Two-electron density-matrix bounds for NaO⁻ at 3.3 Å, (8e, 8o)

The bond is stretched from 1.94 to 3.3 Å. H is the Coulomb Hamiltonian of 8 electrons in the 8 natural orbitals of a ¹A₁ CASSCF/def2-TZVP solution, with 6 inner orbitals (4 a₁, 1 b₁, 1 b₂) kept full. This finite model is defined by its integrals in double precision, and its lower bounds say nothing about the continuum.

Orbitals (C2v labels; main atomic weights; outer means beyond the valence shells):
1 (a₁): O 2sσ
2 (b₁), 3 (b₂): O 2pπ
4 (a₁): σ; O 2p 47%, Na 3s 46%
5 (a₁): σ*; O 2p 53%, Na 3s 36%
6 (b₁), 7 (b₂): outer O pπ
8 (a₁): outer O sσ

The determinant Φ with occupations |22220000⟩ lies at −236.5039 hartree. E is H's lowest singlet eigenvalue, in millihartree (mEh) from there, and −E will be called the correlation energy. How closely does each positivity condition bound E, and what does it forbid?

Energy bounds are rounded outwards (lower ones down, upper ones up). The gaps and percentages that follow come from the printed numbers, and are rounded down where marked ≥.

⟨H⟩ is linear in the one- and two-electron density matrices (the moments), so its minimum under conditions that every state obeys is a lower bound, here certified in interval arithmetic. The minimizing moments are called the optimum. With annihilators a, occupations n = a†a and their total N, ⟨B†B⟩ ≥ 0 for any linear combination B of monomials aa (D), a†a† (Q) or a†a (G). For aaa (T1) or a†aa (T2), the three-electron terms cancel in ⟨B†B + BB†⟩ ≥ 0. The moments are spin-invariant, and obey the sum rules ⟨X(N − 8)⟩ = ⟨XS_z⟩ = 0 for X = 1 or a†a. So the 8 electrons form 10 singlet and 18 triplet pairs, as do the 8 holes. The 352 distinct moments fill blocks of these sizes.
operators | A₁ | A₂ | B₁ | B₂
D, Q, spin 0 | 16 | 4 | 8 | 8
D, Q, spin 1 | 8 | 4 | 8 | 8
G, spin 0 | 24 | 8 | 16 | 16
G, spin 1 | 24 | 8 | 16 | 16
T1, spin 1/2 | 52 | 32 | 42 | 42
T1, spin 3/2 | 12 | 16 | 14 | 14
T2, spin 1/2 | 160 | 96 | 128 | 128
T2, spin 3/2 | 64 | 48 | 56 | 56

H couples Φ by V = 182 mEh to a function with occupations |22202000⟩ that lies Δ = 53 above it, so those two alone reach about Δ/2 − √(V² + Δ²/4) = −157. Full CI (492 ¹A₁ functions) gives a state Ψ with the leading weights |22220000⟩ 0.574, |22202000⟩ 0.393, |21120110⟩ 0.0049, |21102110⟩ 0.0037, |20220200⟩ 0.0030, |22020020⟩ 0.0030 and occupations 1.988, 1.974, 1.974, 1.186, 0.814, 0.025, 0.025, 0.013. With such a weight, Φ may lie well above the Hartree–Fock determinant, which would make relative gaps look smaller. Ψ proves E ≤ −245.275 and is numerically exact, so a lower bound's gap to that is its own slack. Among cheaper upper bounds, CISD (51 functions) gives −209, CISDT (159 functions) gives −209 and CISDTQ (333 functions) gives −244.09.

In the ladder, Pauli caps each spin orbital at one electron. An eigenvalue is the least value of a condition's mean square over B with coefficients of norm 1, and the last column has those below −10⁻⁵ of the next two conditions, at each optimum.
conditions | E ≥ | gap | gap over −E | seconds | eigenvalues
D | −4397 | 4151.725 | 1693% | 0.06 | Q −3.0, G −12
D+Pauli | −3481 | 3235.725 | 1319% | 0.09 | Q −1.0, G −3.8
DQ | −1239 | 993.725 | 405% | 0.08 | G −1.9, T1 −0.34
DG | −315.4 | 70.125 | 29% | 0.1 | Q −0.40, T1 −0.41
DQG | −258.29 | 13.015 | 5.3% | 0.2 | T1 −0.0064, T2 −0.011
DQG+T1 | −251.50 | 6.225 | 2.5% | 0.3 | T2 −0.0030
DQG+T2 | −245.820 | 0.545 | 0.22% | 2.2 | T1 −0.00010
DQG+T1+T2 | −245.803 | 0.528 | 0.22% | 2.5 | –

D alone lets orbital 1 [O 2sσ] hold 3.57 electrons, and Pauli closes 22% of the D gap.

The D+Pauli optimum violates Q, for example on orbitals 1 [O 2sσ] and 3 [O 2pπ]. Take B₁ = a†₁↑a†₃↓ and B₂ = a†₁↓a†₃↑.
rounded mean of | Ψ | D+Pauli
B₁†B₁ = (1−n₁↑)(1−n₃↓) = 1 − n₁↑ − n₃↓ + n₁↑n₃↓ | 0.002 | −0.141
B₂†B₂ = (1−n₁↓)(1−n₃↑) = 1 − n₁↓ − n₃↑ + n₁↓n₃↑ | 0.002 | −0.141
B₁†B₂ = a₃↓a₁↑a†₁↓a†₃↑ = a†₁↓a†₃↑a₃↓a₁↑ | −0.001 | 0.635
The last column's −0.141 for B₁ is already impossible, and the cross term makes it worse. For B = B₁ − B₂, ⟨B†B⟩ = −0.141 − 0.141 − 2×0.635 = −1.552, against 0.006 in Ψ. In all, Q closes 69% of the D+Pauli gap. Imposing this 2×2 block alone gives E ≥ −3336, or 6.5% of the gain from Q. All of Q on these 2 orbitals gives E ≥ −3316, or 7.4% of that gain.

The DQ optimum violates G, for example on orbitals 1 [O 2sσ] and 3 [O 2pπ]. Take B₁ = a†₃↓a₁↓ and B₂ = a†₁↑a₃↑.
rounded mean of | Ψ | DQ
B₁†B₁ = n₁↓(1−n₃↓) = n₁↓ − n₁↓n₃↓ | 0.012 | −0.005
B₂†B₂ = (1−n₁↑)n₃↑ = n₃↑ − n₁↑n₃↑ | 0.006 | −0.005
B₁†B₂ = a†₁↓a₃↓a†₁↑a₃↑ = a†₁↑a†₁↓a₃↓a₃↑ | 0.002 | −0.092
The last column's −0.005 for B₁ is already impossible, and the cross term makes it worse. For B = B₁ + B₂, ⟨B†B⟩ = −0.005 − 0.005 − 2×0.092 = −0.194, against 0.022 in Ψ. In all, G closes 99% of the DQ gap. Imposing this 2×2 block alone gives E ≥ −1233, or 0.6% of the gain from G. All of G on these 2 orbitals gives E ≥ −1231, or 0.8% of that gain.

The DG optimum violates Q, for example on orbitals 2, 3 [O 2pπ]. Take B₁ = a†₂↑a†₂↓ and B₂ = a†₃↑a†₃↓.
rounded mean of | Ψ | DG
B₁†B₁ = (1−n₂↑)(1−n₂↓) = 1 − n₂↑ − n₂↓ + n₂↑n₂↓ | 0.006 | −0.031
B₂†B₂ = (1−n₃↑)(1−n₃↓) = 1 − n₃↑ − n₃↓ + n₃↑n₃↓ | 0.006 | −0.031
B₁†B₂ = a₂↓a₂↑a†₃↑a†₃↓ = a†₃↑a†₃↓a₂↓a₂↑ | 0.001 | −0.127
The last column's −0.031 for B₁ is already impossible, and the cross term makes it worse. For B = B₁ + B₂, ⟨B†B⟩ = −0.031 − 0.031 − 2×0.127 = −0.316, against 0.014 in Ψ. In all, Q closes 81% of the DG gap. Imposing this 2×2 block alone gives E ≥ −307.7, or 13% of the gain from Q. All of Q on these 2 orbitals gives E ≥ −307.2, or 14% of that gain.

The DQG optimum violates T1, for example on orbitals 4 [σ], 5 [σ*] and 8 [outer O sσ]. For B = a₈↓a₅↑a₄↑ (braces are anticommutators), {B†, B} = n₄↑n₅↑n₈↓ + (1−n₄↑)(1−n₅↑)(1−n₈↓) = 1 − n₄↑ − n₅↑ − n₈↓ + n₄↑n₅↑ + n₄↑n₈↓ + n₅↑n₈↓ has the mean 0.001 in Ψ, but −0.002 in that optimum. In all, T1 closes 52% of the DQG gap. Imposing this inequality alone gives E ≥ −258.21, or 1.2% of the gain from T1. All of T1 on these 3 orbitals gives E ≥ −257.93, or 5.3% of that gain.

The DQG optimum violates T2, for example on orbitals 1 [O 2sσ], 4 [σ] and 5 [σ*]. For B = a†₁↑a₅↑a₄↑, {B†, B} = (1−n₁↑)n₄↑n₅↑ + n₁↑(1−n₄↑)(1−n₅↑) = n₁↑ − n₁↑n₄↑ − n₁↑n₅↑ + n₄↑n₅↑ has the mean 0.001 in Ψ, but −0.002 in that optimum. In all, T2 closes 96% of the DQG gap. Imposing this inequality alone gives E ≥ −258.17, or 1.0% of the gain from T2. All of T2 on these 3 orbitals gives E ≥ −257.29, or 8.0% of that gain.

The DQG+T1 optimum violates T2, for example on orbitals 1 [O 2sσ], 2, 3 [O 2pπ], 6, 7 [outer O pπ] and 8 [outer O sσ]. Take B₁ = a†₇↓a₃↑a₁↑, B₂ = a†₆↓a₂↑a₁↑ and B₃ = a†₁↓a₈↑a₁↑.
rounded mean of | Ψ | DQG+T1
{B₁†, B₁} = n₁↑n₃↑(1−n₇↓) + (1−n₁↑)(1−n₃↑)n₇↓ = n₇↓ + n₁↑n₃↑ − n₁↑n₇↓ − n₃↑n₇↓ | 0.9767 | 0.9682
{B₂†, B₂} = n₁↑n₂↑(1−n₆↓) + (1−n₁↑)(1−n₂↑)n₆↓ | 0.9767 | 0.9682
{B₃†, B₃} = n₁↑(1−n₁↓)n₈↑ + (1−n₁↑)n₁↓(1−n₈↑) | 0.0018 | 0.0007
{B₁†, B₂} = −[n₁↑ + (1−n₁↑)]a†₃↑a†₆↓a₇↓a₂↑ = −a†₃↑a†₆↓a₇↓a₂↑ | 0.0025 | 0.0041
{B₁†, B₃} = −[n₁↑ + (1−n₁↑)]a†₁↓a†₃↑a₈↑a₇↓ = −a†₁↓a†₃↑a₈↑a₇↓ | 0.0184 | 0.0226
{B₂†, B₃} = −[n₁↑ + (1−n₁↑)]a†₁↓a†₂↑a₈↑a₆↓ = −a†₁↓a†₂↑a₈↑a₆↓ | 0.0184 | 0.0226
For B = B₁ + B₂ − 32B₃, the last column gives ⟨B†B + BB†⟩ = 0.9682 + 0.9682 + 1024×0.0007 + 2×0.0041 − 64×0.0226 − 64×0.0226 = −0.2314, against 1.4464 in Ψ. In all, T2 closes 92% of the DQG+T1 gap. Imposing this 3×3 block alone gives E ≥ −251.47, or 0.5% of the gain from T2. All of T2 on these 6 orbitals gives E ≥ −249.52, or 35% of that gain.

The optima's moments, here and above, are uncertified. In this selection, n with no arrow counts both spins, and S is an orbital's spin.
rounded mean of | Ψ | DQG+T1+T2 | DQG+T1 | DQG | DQ
n₁ | 1.988 | 1.988 | 1.986 | 1.983 | 1.735
n₂, n₃ | 1.974 | 1.973 | 1.952 | 1.939 | 1.734
n₄ | 1.186 | 1.185 | 1.220 | 1.232 | 1.143
n₅ | 0.814 | 0.817 | 0.820 | 0.831 | 0.873
n₆, n₇ | 0.025 | 0.026 | 0.027 | 0.030 | 0.260
n₈ | 0.013 | 0.014 | 0.015 | 0.018 | 0.261
a†₅↑a†₅↓a₄↓a₄↑ | −0.490 | −0.489 | −0.470 | −0.457 | −0.412
a†₆↑a†₆↓a₂↓a₂↑ | −0.073 | −0.073 | −0.076 | −0.078 | −0.343
a†₈↑a†₈↓a₁↓a₁↑ | −0.028 | −0.028 | −0.024 | −0.018 | −0.377
S₂·S₆ | −0.008 | −0.008 | −0.008 | −0.007 | −0.001
S₁·S₈ | −0.004 | −0.005 | −0.005 | −0.002 | −0.014

So −245.803 ≤ E ≤ −245.275. CISD provably holds at least 209/258.29 ≥ 80.9% of the correlation energy by DQG, and 209/245.803 ≥ 85.0% by DQG+T1+T2.